A sum of squares for the Majorana–Hubbard model on a graph of six sites and seven bonds

The γᵢ are Hermitian, with γᵢγⱼ + γⱼγᵢ = 2δᵢⱼ, and act on 8 states, of both fermion parities. A string is a Hermitian product such as iγ₁γ₂, and squares to 1. Enclose the lowest eigenvalue E₀ of
  (a) H = −2iγ₁γ₂ + 3iγ₁γ₃ − 2iγ₂γ₄ − 2iγ₃γ₄ + 3iγ₃γ₅ + 3iγ₄γ₅ + iγ₅γ₆ + 3γ₁γ₂γ₃γ₄
  (b) H = −iγ₁γ₂ − iγ₁γ₃ − iγ₂γ₄ − iγ₃γ₄ + 3iγ₃γ₅ + 3iγ₄γ₅ − iγ₅γ₆ + 3γ₁γ₂γ₃γ₄
  (c) H = −iγ₁γ₂ − iγ₁γ₃ − iγ₂γ₄ − iγ₃γ₄ − iγ₃γ₅ − iγ₄γ₅ − iγ₅γ₆ − 2γ₁γ₂γ₃γ₄

Bounds are rounded outwards (lower ones down, upper ones up). Unless stated otherwise, percentages come from the rounded numbers as printed.

(a) Giving each term its own lowest eigenvalue, E₀ ≥ −19. The aim is to write the energy as a constant plus squares A†A, whose means cannot be negative. Take
  A₁ = 3 + 8iγ₃γ₅ + 3γ₃γ₄ − γ₃γ₆ + 5iγ₁γ₂γ₄γ₅
    A₁†A₁ = 108 + 48iγ₃γ₅ + 48iγ₄γ₅ + 16iγ₅γ₆ + 80γ₁γ₂γ₃γ₄ + 10iγ₁γ₂γ₃γ₄γ₅γ₆
  A₂ = 4 + 4iγ₁γ₃ − 2iγ₂γ₄ − γ₁γ₂γ₃γ₄ + 2γ₂γ₃ + 2γ₁γ₄
    A₂†A₂ = 45 + 36iγ₁γ₃ − 24iγ₂γ₄ − 32γ₁γ₂γ₃γ₄ − 24iγ₁γ₂ − 24iγ₃γ₄
Let W = 3A₁†A₁ + 4A₂†A₂, and compare it with the energy term by term:
operator | coefficient in W | in 48H
iγ₁γ₂ | 4·(−24) = −96 | −96
iγ₁γ₃ | 4·36 = 144 | 144
iγ₂γ₄ | 4·(−24) = −96 | −96
iγ₃γ₄ | 4·(−24) = −96 | −96
iγ₃γ₅ | 3·48 = 144 | 144
iγ₄γ₅ | 3·48 = 144 | 144
iγ₅γ₆ | 3·16 = 48 | 48
γ₁γ₂γ₃γ₄ | 3·80 + 4·(−32) = 112 | 144
iγ₁γ₂γ₃γ₄γ₅γ₆ | 3·10 = 30 | 0
1 | 3·108 + 4·45 = 504 | 0
So 48H = W − 504 + 32γ₁γ₂γ₃γ₄ − 30iγ₁γ₂γ₃γ₄γ₅γ₆. As ⟨W⟩ ≥ 0 and no string's mean exceeds 1 in size, E₀ ≥ (−504 − 32 − 30)/48 = −283/24 ≥ −11.7917.

For an upper bound, start from the state with iγ₁γ₃ = iγ₅γ₆ = −1, iγ₂γ₄ = 1. With c = cos θ and s = sin θ, U = exp(iθG/2) has U†PU = cP + i·sPG if P anticommutes with G. Apply U in turn for
  G = iγ₁γ₄, c₁ = 4/5, s₁ = 3/5
  G = iγ₄γ₆, c₂ = 12/13, s₂ = 5/13
  G = iγ₃γ₆, c₃ = 12/13, s₃ = 5/13
Only products of the fixed strings have nonzero means in the starting state, so ⟨iγ₁γ₂⟩ = s₁ = 3/5, ⟨iγ₁γ₃⟩ = −c₁c₃ = −48/65, ⟨iγ₂γ₄⟩ = c₁c₂ = 48/65, ⟨iγ₃γ₄⟩ = s₁c₂c₃ = 432/845, ⟨iγ₃γ₅⟩ = −c₂s₃ = −60/169, ⟨iγ₄γ₅⟩ = −s₂ = −5/13, ⟨iγ₅γ₆⟩ = ⟨γ₁γ₂γ₃γ₄⟩ = −c₂c₃ = −144/169. This gives ⟨H⟩ = −2·(3/5) + 3·(−48/65) − 2·(48/65) − 2·(432/845) + 3·(−60/169) + 3·(−5/13) − 144/169 + 3·(−144/169) = −9753/845 ≤ −11.5420.

Hence −11.7917 ≤ E₀ ≤ −11.5420, a gap of 2.2% of the trial energy's depth below the spectrum's mean (at 0). Numerically (uncertified) E₀ ≈ −11.5648, so the lower bound has 91% of the slack. Of the unrounded lower bound's slack in the ground state, in shares rounded to add up, the squares in turn hold 24%, 35%, and the leftover terms 41%.

(b) Term by term, E₀ ≥ −14. Take
  A₁ = 12 − 4iγ₃γ₄ + 6iγ₃γ₅ + 6iγ₄γ₅ − 2iγ₅γ₆ + 3γ₁γ₂γ₃γ₄
    A₁² = 245 − 96iγ₃γ₄ + 144iγ₃γ₅ + 144iγ₄γ₅ − 48iγ₅γ₆ + 72γ₁γ₂γ₃γ₄ − 16γ₃γ₄γ₅γ₆ + 24iγ₁γ₂ − 12iγ₁γ₂γ₃γ₄γ₅γ₆
  A₂ = 3 − 3iγ₁γ₂ + 4iγ₃γ₄ + 4γ₁γ₂γ₃γ₄ + 3γ₂γ₃ − 4γ₁γ₄
    A₂†A₂ = 75 − 50iγ₁γ₂ + 48iγ₃γ₄ + 72γ₁γ₂γ₃γ₄ − 50iγ₁γ₃ − 48iγ₂γ₄
Let W = A₁² + A₂†A₂:
operator | in W | in 48H
iγ₁γ₂ | 24 − 50 = −26 | −48
iγ₁γ₃ | −50 | −48
iγ₂γ₄ | −48 | −48
iγ₃γ₄ | −96 + 48 = −48 | −48
iγ₃γ₅ | 144 | 144
iγ₄γ₅ | 144 | 144
iγ₅γ₆ | −48 | −48
γ₁γ₂γ₃γ₄ | 72 + 72 = 144 | 144
γ₃γ₄γ₅γ₆ | −16 | 0
iγ₁γ₂γ₃γ₄γ₅γ₆ | −12 | 0
1 | 245 + 75 = 320 | 0
So 48H = W − 320 − 22iγ₁γ₂ + 2iγ₁γ₃ + 16γ₃γ₄γ₅γ₆ + 12iγ₁γ₂γ₃γ₄γ₅γ₆. Thus E₀ ≥ (−320 − 22 − 2 − 16 − 12)/48 = −31/4 = −7.75.

For an upper bound, start from the state with iγ₁γ₂ = iγ₃γ₄ = iγ₅γ₆ = 1. Apply U in turn for
  G = iγ₄γ₆, c₁ = 15/17, s₁ = −8/17
  G = iγ₃γ₆, c₂ = 15/17, s₂ = −8/17
Then ⟨iγ₁γ₂⟩ = 1, ⟨iγ₁γ₃⟩ = ⟨iγ₂γ₄⟩ = 0, ⟨iγ₃γ₄⟩ = ⟨iγ₅γ₆⟩ = c₁c₂ = 225/289, ⟨iγ₃γ₅⟩ = c₁s₂ = −120/289, ⟨iγ₄γ₅⟩ = s₁ = −8/17, ⟨γ₁γ₂γ₃γ₄⟩ = −c₁c₂ = −225/289. This gives ⟨H⟩ = −1 − 225/289 + 3·(−120/289) + 3·(−8/17) − 225/289 + 3·(−225/289) = −2182/289 ≤ −7.5501.

Hence −7.75 ≤ E₀ ≤ −7.5501, a gap of 2.6% of the trial energy's depth below the spectrum's mean (at 0). Numerically E₀ ≈ −7.6158, so the lower bound has 67% of the slack. The squares hold 9%, 45%, and the leftover terms 46%.

(c) Term by term, E₀ ≥ −9. Take
  A₁ = 3iγ₁γ₃ − 3iγ₂γ₄ + γ₂γ₃ + γ₁γ₄ + γ₁γ₅ − γ₂γ₅
    A₁†A₁ = 22 − 20γ₁γ₂γ₃γ₄ − 12iγ₁γ₂ − 12iγ₃γ₄ − 6iγ₃γ₅ − 2γ₁γ₂γ₃γ₅ − 2γ₁γ₂γ₄γ₅ − 6iγ₄γ₅
  A₂ = iγ₃γ₄ + 3γ₁γ₅ + 3γ₂γ₅ + 3iγ₁γ₂γ₃γ₅ − 3iγ₁γ₂γ₄γ₅
    A₂†A₂ = 37 + 6γ₁γ₂γ₄γ₅ + 6γ₁γ₂γ₃γ₅ + 18iγ₂γ₃ − 18iγ₂γ₄ − 18iγ₁γ₃ + 18iγ₁γ₄
  A₃ = 1 − 3iγ₄γ₅ − γ₃γ₄ − 3γ₄γ₆
    A₃†A₃ = 20 − 6iγ₄γ₅ − 6iγ₃γ₅ − 18iγ₅γ₆
  A₄ = 3γ₃ + 3γ₄ + 3iγ₁ + 3iγ₂ − iγ₅
    A₄†A₄ = 37 − 18iγ₁γ₃ − 18iγ₂γ₃ − 6iγ₃γ₅ − 18iγ₁γ₄ − 18iγ₂γ₄ − 6iγ₄γ₅
Let W = 3A₁†A₁ + A₂†A₂ + 2A₃†A₃ + A₄†A₄:
operator | in W | in 36H
iγ₁γ₂ | 3·(−12) = −36 | −36
iγ₁γ₃ | −18 − 18 = −36 | −36
iγ₂γ₄ | −18 − 18 = −36 | −36
iγ₃γ₄ | 3·(−12) = −36 | −36
iγ₃γ₅ | 3·(−6) + 2·(−6) − 6 = −36 | −36
iγ₄γ₅ | 3·(−6) + 2·(−6) − 6 = −36 | −36
iγ₅γ₆ | 2·(−18) = −36 | −36
γ₁γ₂γ₃γ₄ | 3·(−20) = −60 | −72
γ₁γ₂γ₃γ₅ | 3·(−2) + 6 = 0 | 0
γ₁γ₂γ₄γ₅ | 3·(−2) + 6 = 0 | 0
iγ₂γ₃ | 18 − 18 = 0 | 0
iγ₁γ₄ | 18 − 18 = 0 | 0
1 | 3·22 + 37 + 2·20 + 37 = 180 | 0
So 36H = W − 180 − 12γ₁γ₂γ₃γ₄. Thus E₀ ≥ (−180 − 12)/36 = −16/3 ≥ −5.3334.

For an upper bound, start from the state with iγ₁γ₃ = iγ₂γ₄ = iγ₅γ₆ = 1. Apply U in turn for
  G = iγ₄γ₆, c₁ = 24/25, s₁ = 7/25
  G = iγ₃γ₆, c₂ = 24/25, s₂ = 7/25
Then ⟨iγ₁γ₂⟩ = ⟨iγ₃γ₄⟩ = 0, ⟨iγ₁γ₃⟩ = c₂ = 24/25, ⟨iγ₂γ₄⟩ = c₁ = 24/25, ⟨iγ₃γ₅⟩ = c₁s₂ = 168/625, ⟨iγ₄γ₅⟩ = s₁ = 7/25, ⟨iγ₅γ₆⟩ = ⟨γ₁γ₂γ₃γ₄⟩ = c₁c₂ = 576/625. This gives ⟨H⟩ = −24/25 − 24/25 − 168/625 − 7/25 − 576/625 − 2·(576/625) = −5.2336.

Hence −5.3334 ≤ E₀ ≤ −5.2336, a gap of 1.9% of the trial energy's depth below the spectrum's mean (at 0). Numerically E₀ ≈ −5.2582, so the lower bound has 75% of the slack. The squares hold 27%, 13%, 17%, 12%, and the leftover terms 31%.